Glauber dynamics of a lattice gas on the square bilayer

Every site of the square bilayer (each site has 4 in-plane bonds and 1 interlayer bond) has a particle (●) or none (○). A configuration's weight has a factor 2 per bond with both ends occupied and 1/3 per particle. At rate 1 each site is redrawn given the rest. Bound the generator's least nonzero decay rate Δ, for all large periodic systems whose sides are multiples of 6 cells.

All bounds and ranges are rounded outwards (lower limits down, upper ones up). The percentage width comes from the printed bounds.

Dobrushin's bound. A one-site difference between two coupled copies heals at rate 1. It spreads to a neighbour no faster than its influence, the total variation by which it changes that neighbour's law. So Δ ≥ 1 − Σ influence. Throughout, outside neighbours are treated as independent, even if shared or adjacent, which only adds cases. A site's law, as one neighbour (the partner) changes, with one row for each value of its odds:
other neighbours | odds ●:○ without the partner | P(●) if the partner is ●, ○ | influence
in-plane bond:
in-plane ●●●, interlayer ● | 16:3 | 32/35, 16/19 | 48/665
in-plane ●●●, interlayer ○ | 8:3 | 16/19, 8/11 | 24/209
in-plane ●●○, interlayer ○ | 4:3 | 8/11, 4/7 | 12/77
in-plane ●○○, interlayer ○ | 2:3 | 4/7, 2/5 | 6/35
in-plane ○○○, interlayer ○ | 1:3 | 2/5, 1/4 | 3/20
interlayer bond:
in-plane ●●●● | 16:3 | 32/35, 16/19 | 48/665
in-plane ●●●○ | 8:3 | 16/19, 8/11 | 24/209
in-plane ●●○○ | 4:3 | 8/11, 4/7 | 12/77
in-plane ●○○○ | 2:3 | 4/7, 2/5 | 6/35
in-plane ○○○○ | 1:3 | 2/5, 1/4 | 3/20
Here 1 − (4·6/35 + 1·6/35) gives Δ ≥ 1/7.

Pairs. Minus the generator is a sum H of projectors hₓ = 1 − (conditional average over site x), which commute unless adjacent, so H² ≥ H + Σ{h,h′} over bonds. Also {h,h′} ≥ −c(h + h′), with c the two sites' maximal correlation given the rest. The largest distinct values:
bond | their odds without each other | joint weights | c²
in-plane | 2:3, 2:3 | [[8,6], [6,9]] | 36²/(14·15·14·15) = 36/1225
interlayer | 2:3, 2:3 | [[8,6], [6,9]] | 36²/(14·15·14·15) = 36/1225
So the largest c on each bond equals the largest influence, and this gains nothing on Dobrushin.

The coefficient of h may depend on the other sites, which h leaves alone. An exact check shows {h,h′} + ah + a′h′ ≥ 0 with these a, listed by the site's odds without its partner, for partner ●, ○:
in-plane bond: 16:3 → 0.15, 0.01; 8:3 → 0.18, 0.03; 4:3 → 0.23, 0.07; 2:3 → 0.26, 0.11; 1:3 → 0.3, 0.15
interlayer bond: 16:3 → 0.15, 0.01; 8:3 → 0.18, 0.03; 4:3 → 0.23, 0.07; 2:3 → 0.26, 0.11; 1:3 → 0.3, 0.15
Over its bonds, a site's a add up, for example, to 0.01 + 3·0.18 + 0.18 = 0.73 amid in-plane ●●●○, interlayer ●; 2·0.03 + 2·0.23 + 0.23 = 0.75 amid in-plane ●●○○, interlayer ●; 0.03 + 3·0.23 + 0.03 = 0.75 amid in-plane ●●●○, interlayer ○; 2·0.07 + 2·0.26 + 0.07 = 0.73 amid in-plane ●●○○, interlayer ○; 3·0.07 + 0.26 + 0.26 = 0.73 amid in-plane ●○○○, interlayer ●; 3·0.11 + 0.3 + 0.11 = 0.74 amid in-plane ●○○○, interlayer ○; 4·0.11 + 0.3 = 0.74 amid in-plane ○○○○, interlayer ●. The largest possible sum is 0.75, so Δ ≥ 0.25.

Clusters. A semidefinite program shares the products in H² among the bonds and the connected sets of k sites, so that each set's Σb{h,h′} + Σah is ≥ 0 for every boundary. Then Δ ≥ 1 − Σa, summed over the sets that contain a site.
k | shapes | boundary cases | Δ ≥ (each a constant) | Δ ≥ (each a depends on the neighbours) | unknowns in the latter | seconds
2 | 2 | 30 | 0.142 | 0.282 | 20 | 0.02
3 | 2 | 190 | 0.162 | 0.313 | 83 | 0.2
4 | 7 | 1311 | 0.184 | 0.345 | 237 | 12
Without the positive products of non-neighbours, k = 4 gives 0.303.

Upper bound. Δ ≤ ⟨H²⟩/⟨H⟩ for any test function. Take Σεₓuₓ, with u = 1, 0 on ●, ○ and ε of one sign. With dₓ = hₓuₓ, the ratio is 1 + 2Σ_bonds Re(ε*ε′)⟨dd′⟩/Σ_sites |ε|²⟨d²⟩. Each average lies between its extremes over all boundary conditions of a surrounding patch:
patch | ⟨d²⟩ | ⟨dd′⟩ in-plane | ⟨dd′⟩ interlayer | Δ ≤
10 sites (0.02 s) | 0.108 to 0.211 | −0.0325 to −0.0098 | −0.0319 to −0.0099 | 0.768
14 sites (0.03 s) | 0.113 to 0.189 | −0.0291 to −0.0102 | −0.0278 to −0.0103 | 0.730
20 sites (0.6 s) | 0.116 to 0.17 | −0.0227 to −0.0109 | −0.0216 to −0.011 | 0.679
Per cell, the last is 1 + (−8·0.0109 − 2·0.011)/(2·0.17). So 0.345 ≤ Δ ≤ 0.679, a width of 49% of the upper bound.